N-representability conditions beyond T1 and T2: 8 electrons in 6 orbitals of NSe⁻ at 2.35 Å

NSe⁻, with its nuclei 2.35 Å apart along z. We keep 8 electrons in 6 localized RHF/def2-SVP orbitals, and freeze the other 34. Filled in the mean field: 1 = s(N), 2 = px(N), 3 = py(Se), 4 = σ(N–Se). Empty: 5 = σ*(N–Se), 6 = py(N).

H = Σ h_pq E_pq + ½ Σ (pq|rs)(E_pq E_rs − δ_qr E_ps), where E_pq = a_p†a_q + b_p†b_q, and a and b annihilate up and down electrons. Our bounds are for this finite model, defined by these rounded integrals, with h_pq = h_qp, (pq|rs) = (qp|rs) = (rs|pq) and all others zero. All energies are in millihartree.
h11 = −3800, h22 = −3397, h33 = −1903, h44 = −3175, h55 = −2513, h66 = −3453, h14 = −247, h15 = −43, h36 = −281, h45 = −663
(11|11) = 701, (11|22) = 641, (11|33) = 206, (11|44) = 477, (11|55) = 383, (11|66) = 657, (22|22) = 670, (22|33) = 217, (22|44) = 488, (22|55) = 387, (22|66) = 617, (33|33) = 399, (33|44) = 288, (33|55) = 328, (33|66) = 228, (44|44) = 518, (44|55) = 428, (44|66) = 497, (55|55) = 414, (55|66) = 398, (66|66) = 704
(12|12) = 125, (13|13) = 3, (14|14) = 58, (15|15) = 43, (16|16) = 127, (23|23) = 1, (24|24) = 29, (25|25) = 16, (26|26) = 34, (34|34) = 11, (35|35) = 18, (36|36) = 20, (45|45) = 141, (46|46) = 27, (56|56) = 17
(11|14) = −26, (11|15) = −43, (11|36) = 72, (11|45) = 190, (22|14) = 23, (22|36) = 65, (22|45) = 179, (33|14) = 15, (33|15) = 23, (33|36) = −34, (33|45) = −63, (44|14) = 55, (44|15) = 34, (44|36) = 36, (44|45) = 107, (55|14) = 30, (55|15) = 26, (55|36) = 9, (55|45) = 33, (66|14) = 22, (66|15) = 1, (66|36) = 76, (66|45) = 184
(12|24) = 25, (12|25) = 13, (13|16) = 19, (13|34) = 1, (13|35) = 1, (13|46) = 4, (13|56) = 2, (14|15) = 48, (14|36) = 3, (14|45) = 14, (15|36) = −3, (15|45) = −2, (16|34) = 10, (16|35) = −1, (16|46) = 23, (16|56) = 15, (23|26) = 6, (24|25) = 19, (34|35) = −12, (34|46) = 7, (34|56) = 7, (35|46) = 2, (35|56) = −1, (36|45) = 42, (46|56) = 20

We want a narrow window on the energy E of the lowest singlet. What should we reach for if even the three-index conditions T1 and T2 aren't enough? The variational 2-RDM (two-electron reduced density matrix) lower bound, or bootstrap, is a semidefinite program. Its unknowns are the one- and two-body moments (expectation values), and it minimizes ⟨H⟩ under conditions that the true state meets. The moments that it finds, the minimizer, need not be those of any state. They can be taken real, and averaged over spin rotations and the changes of orbitals' signs that leave H unchanged. We start with the sum rules ⟨N⟩ = 8, ⟨E_pq N⟩ = 8⟨E_pq⟩ and ⟨S²⟩ = 0, and with ⟨O†O⟩ ≥ 0 for every O that removes two electrons (the P condition), adds two (Q) or moves one (G). Once we have added the three-index conditions, we set a target for the gap. At each step we try several further conditions, and keep the cheapest that meets the target, or else the cheapest that gains at least half as much as the best.

For orbital 1, say, α1 = a1†a1, β1 = b1†b1, α1′ = 1 − α1, n1 = E11, m1 = 2 − n1, S1 is its spin, and z1 and d1 project on zero and double occupation. A configuration lists the number of electrons in each orbital. The upper bound comes from a trial state, here the lowest singlet eigenvector, at −13535.541. Its main configurations, with their weights rounded down, are 222200 60.0%, 221201 16.3%, 221111 12.8%, 202202 3.3%, 222110 2.0%, 222020 1.9%. Numbers are computed in floating point unless they are called proved. Proved bounds are rounded outwards. Unproved energies and gains can be off by 1 in their last digit, as we round them so that they add up. Working uses the printed numbers, an expectation value given without working uses the unrounded moments, and a 0 may be a small number rounded.

P, Q and G give −13547.480, which leaves a gap of 11.939. We show a few of the moments, rounded, in units of 10⁻⁴. We mostly pick ones that differ a lot from the trial state's, or that a test below depends on.
moment | meaning | trial state | minimizer
d5 | σ*(N–Se) doubly occupied | 301 | 461
m3 | holes in py(Se) | 3215 | 4024
n6 | electrons in py(N) | 4000 | 4787
S3·S6 | spin correlation of py(Se) and py(N) | −2269 | −2709
S4·S5 | spin correlation of σ(N–Se) and σ*(N–Se) | −1076 | −1323
E54 | an electron from σ(N–Se) to σ*(N–Se) | −3558 | −3774
E54² | a pair from σ(N–Se) to σ*(N–Se) | −2023 | −2486
Against the trial state, the minimizer changes the terms of H that move no electrons by +32.33. Among the others, it saves most on moving an electron from σ(N–Se) to σ*(N–Se) (−24.56).
With K = n5 + n6 electrons excited, ⟨K(K − 1)⟩/⟨K⟩ would be 1 for double excitations alone. It is 0.77 in the trial state and 0.91 in the minimizer, whose excitations come in larger bunches.

Erdahl's T1 condition is ⟨O†O + OO†⟩ ≥ 0 for any sum O of products of three annihilators. The three-body terms cancel. T2 is like T1, but for products of a creator followed by two annihilators. The negative eigenvalues of the whole T1 matrix, over spin orbitals, add up to −1155 in those units, with most weight on products of the orbitals 356 (19%), 345 (16%), 355 (8%) and 456 (7%). Those of T2 add up to −13395, led by 3†26 (4%), 6†45 (4%), 5†45 (4%) and 3†36 (4%).

To find the numbered tests, we scan thousands of simple inequalities at the minimizer, and pick a few that it breaks, favouring short ones with a large estimated gain.

(1) This tests the amplitude for moving an electron from s(N) to σ(N–Se) with the T2 operators u = b5†a4a5, v = b5†a1a5 and w = b6†a3a5, writing (u,v) for ⟨u†v + vu†⟩.
(u,u) = ⟨α4α5β5′ + α4′α5′β5⟩ = ⟨½ n5 − d5 + ⅔ S4·S5⟩ = ½(2879) − 461 + ⅔(−1323) = 96.5
(v,v) = ⟨α1α5β5′ + α1′α5′β5⟩ = ⟨½ n5 − d5 + ⅔ S1·S5⟩ = ½(2879) − 461 + ⅔(−134) ≈ 889
(w,w) = ⟨α3α5β6′ + α3′α5′β6⟩ = ⟨½ n5 − ¼ m3n5 + ¼ m3n6 − ¼ n5n6 + ⅓ S3·S5 + ⅓ S3·S6 + ⅓ S5·S6⟩ = ½(2879) − ¼(2250) + ¼(4435) − ¼(2507) + ⅓(415) + ⅓(−2709) + ⅓(−444) ≈ 446
(u,v) = ⟨a4†a1α5 − a4†a1β5⟩ = ⟨−⅙ E41n5 − ⅓ E51E45⟩ = −⅙(738) − ⅓(−1253) ≈ 295
(u,w) = ⟨−a4†b6†b5a3⟩ = ⟨−⅓ E43E65 − ⅙ E63E45⟩ = −⅓(−979) − ⅙(773) = 197.5
(v,w) = ⟨−a1†b6†b5a3⟩ = ⟨−⅓ E13E65 − ⅙ E63E15⟩ = −⅓(209) − ⅙(−168) ≈ −42
For O = 3u − v − w, (O,O) = 9(96.5) + 889 + 446 − 6(295) − 6(197.5) + 2(−42) = −835.5, which is impossible. The trial state gives 184.

T2′ extends T2 by letting each of its two squares add its own single annihilators, on any of the same orbitals, to O.
Adding all of T1, which costs 2695, leaves 10.288. Adding all of T2′ as well, which costs 30201, leaves 4.554.

Step 1. Together they give −13540.095, which leaves a gap of 4.554. We set a target of 0.15.
moment | meaning | trial state | minimizer
d5 | σ*(N–Se) doubly occupied | 301 | 466
z4 | σ(N–Se) empty | 237 | 388
m4n5 | holes in σ(N–Se) times electrons in σ*(N–Se) | 2478 | 3058
E54² | a pair from σ(N–Se) to σ*(N–Se) | −2023 | −2508
E63E54 | electrons from py(Se) to py(N) and from σ(N–Se) to σ*(N–Se) | −5442 | −5708
Against the trial state, the minimizer changes the terms of H that move no electrons by +5.53. Among the others, it saves most on moving a pair from σ(N–Se) to σ*(N–Se) (−6.85), then two electrons from py(Se) and σ(N–Se) to σ*(N–Se) and py(N) (−2.19), then an electron from s(N) to σ(N–Se) (−2.13).

We can ask that a few orbitals have a positive reduced density matrix, with only the electron numbers and spins that the other orbitals can complete. Its higher moments are new unknowns, shared with any other condition on those orbitals.
A condition's cost is its number of Lagrange multipliers: one for an equation or inequality, and r(r + 1)/2 for each spin block with r rows, which makes 2034 for P, Q and G. Its least eigenvalue is that of its matrix at the current minimizer, in the moments' units, with a row for each distinct product of operators. Its gain is the rise in the bound when we add it and solve again. A density matrix has a row for each allowed state. Higher moments are chosen to make the least eigenvalue as large as possible, even where kept conditions share them.
To search for good orbitals for a type and size of condition, we find its least eigenvalue on up to 20 sets, and try those where it is lowest.
condition | cost | least eigenvalue | gain
density matrix of {3,4,5} | 91 | −9.0 | 1.210
density matrix of {1,3,4,5} | 507 | −4.8 | 1.861
density matrix of {2,3,4,5} | 507 | −4.7 | 1.910
density matrix of {3,4,5,6} | 507 | −7.6 | 4.141
density matrices of all triples | 1820 | −9.0 | 1.800
We keep the density matrix of {3,4,5,6}, and the gap falls to 0.413.

Step 2.
moment | meaning | trial state | minimizer
m2 | holes in px(N) | 751 | 807
m2n6 | holes in px(N) times electrons in py(N) | 1453 | 1552
S3·S6 | spin correlation of py(Se) and py(N) | −2269 | −2236
E41 | an electron from s(N) to σ(N–Se) | 567 | 582
E54² | a pair from σ(N–Se) to σ*(N–Se) | −2023 | −2080

The Brillouin conditions are ⟨[H, E_pq]⟩ = 0, which holds in any eigenstate.
condition | cost | least eigenvalue | gain
Brillouin conditions | 15 | – | 0.045
density matrix of {1,4,5} | 91 | −0.16 | 0.026
density matrix of {1,2,4,5} | 507 | −0.16 | 0.043
density matrix of {1,3,4,5} | 507 | −0.17 | 0.156
density matrix of {2,3,4,5} | 507 | −0.24 | 0.012
The last addition has cut the gain of the density matrix of {2,3,4,5} from 1.910 to 0.012. We keep the density matrix of {1,3,4,5}, and the gap falls to 0.257.

Step 3.
moment | meaning | trial state | minimizer
m2 | holes in px(N) | 751 | 788
S2·S3 | spin correlation of px(N) and py(Se) | 0 | −9
S3·S6 | spin correlation of py(Se) and py(N) | −2269 | −2248
E41 | an electron from s(N) to σ(N–Se) | 567 | 574
E54² | a pair from σ(N–Se) to σ*(N–Se) | −2023 | −2050

condition | cost | least eigenvalue | gain
Brillouin conditions | 15 | – | 0.025
density matrix of {2,3,6} | 91 | −0.01 | 0.000
density matrix of {1,2,4,5} | 507 | −0.07 | 0.016
density matrix of {2,3,4,5} | 507 | −0.23 | 0.015
density matrix of {2,4,5,6} | 507 | −0.14 | 0.013
We keep the Brillouin conditions, and the gap falls to 0.232.

In one more step we solve with 4 conditions, but the one that we would keep narrows the gap by only 6%. We stop without it.

These three additions cost 1029, and fall short of the target. Leaving out each addition in turn would lose 2.127, 0.136 and 0.025. With our additions but without T2′, the gap would be 0.878.

For the conditions that we kept, the Lagrange multipliers write H as a constant plus terms with nonnegative expectation values (a sum-of-squares certificate, too long to print). Rounding them and the trial state, checking in exact arithmetic and rounding the result outwards proves −13535.774 ≤ E ≤ −13535.540.
Evaluating the certificate in the trial state shows where the remaining gap is, rounded so as to add up: 0.009 in Q, 0.071 in all of T2′, 0.121 in the density matrix of {3,4,5,6} and 0.031 in the density matrix of {1,3,4,5}. The other conditions have under 0.001 each.